Three electrons in a double well, in one dimension

Three electrons (ħ = m = 1) move in the continuum on the whole line, in the potential v(x) = −4 exp(−(x + 1)²) − 4 exp(−(x − 1)²). They have the softened Coulomb repulsion w(r) = 0.5/√(r² + 0.25). E is the lowest doublet, and E′ the lowest quartet.

Bounds, including those on v and orbital energies, are rounded outwards (lower ones down, upper ones up). Gaps come from the printed numbers.

Cutting the line at ±7 with Neumann conditions can only lower E, and v ≥ −0.001 outside. With one, two or three electrons out there, their repulsion dropped and the rest bounded as below, the energy is at least −6.081 − 0.001 = −6.082, −3.293 − 2 × 0.001 = −3.295 or −3 × 0.001 = −0.003. So a lower bound for |x| < 7 holds on the whole line, up to −6.082.

Inside the cuts, orbitals 1 to 4 have energies of at least −3.293, −2.709, −1.282, −0.313. Dropping w gives E ≥ −2 × 3.293 − 2.709 = −9.295.

A preliminary trial state gives E ≤ −7.99. Bazley's inequality w ≥ P[P(w + c)⁻¹P]⁻¹P − c holds for any projection P and shift c > 0. If P keeps the orbital products with energy under the cutoff −7.99 + 3c, all others stay at or above −7.99, and a finite matrix gives the bound. Projected singly, the pairs in the orbitals (1,1,2), even or odd under exchange, would trade means for harmonic means:
pair | number | ⟨w⟩ | 1/⟨1/(w + 0.2)⟩ − 0.2
(1,1) even | 1 | 0.546 | 0.459
(1,2) odd | 1.5 | 0.489 − 0.186 ≈ 0.303 | 0.279
(1,2) even | 0.5 | 0.489 + 0.186 ≈ 0.675 | 0.604
First order is about −9.295 + 0.546 + 1.5 × 0.303 + 0.5 × 0.675 ≈ −7.957. The cutoff −7.39 keeps three doublets and gives −8.068. The best trial state's main configurations in the first eight orbitals have these uncertified weights.
orbitals | energy | in that matrix's lowest state | in the best trial state
(1,1,2) | −2 × 3.293 − 2.709 = −9.295 | 1.0000 | 0.9859
(1,2,3) | −3.293 − 2.709 − 1.282 = −7.284 | left out | 0.0098
(1,1,4) | −2 × 3.293 − 0.313 = −6.899 | left out | 0.0027
(2,3,3) | −2.709 − 2 × 1.282 = −5.273 | left out | 0.0005
all others | – | under 0.0005 | 0.0011

Rayleigh–Ritz with walls at ±7 gives upper bounds, and gaps are relative to w's effect, 1.30.
c | cutoff | Neumann states | lower | upper | gap | time
0.2 | −7.39 | 3 | −8.07 | −7.95 | 9.2% | 30 ms
0.5 | −6.49 | 9 | −8.021 | −7.984 | 2.8% | 30 ms
1 | −4.99 | 31 | −8.003 | −7.987 | 1.2% | 30 ms
2 | −1.99 | 153 | −7.9944 | −7.9903 | 0.32% | 50 ms
3 | 1.01 | 462 | −7.9925 | −7.9909 | 0.12% | 0.11 s
5 | 7.01 | 1572 | −7.99159 | −7.99124 | 0.027% | 1.2 s
So −7.99159 ≤ E ≤ −7.99124. Removing electrons in turn (the least spin is lowest, by Lieb–Mattis) leaves two electrons in [−6.08051, −6.08050], costing 1.91073 to 1.91109, then one electron in [−3.29289, −3.29288], costing 2.78761 to 2.78763.

The same method encloses the other state.
state | bound without w (inside the cuts) | main orbitals and weight | lower | upper | minus E
lowest quartet | −7.284 | (1,2,3), 99% | −6.300007 | −6.299922 | [1.691233, 1.691668]

Other repulsions give:
w | E | E′ − E
0.05/√(r² + 0.25) | [−9.16117, −9.16113] | [1.97802, 1.97809]
0.125/√(r² + 0.25) | [−8.96245, −8.96228] | [1.92843, 1.92872]
0.25/√(r² + 0.25) | [−8.63484, −8.63431] | [1.84726, 1.84817]
0.75/√(r² + 0.25) | [−7.3664, −7.3638] | [1.5394, 1.5439]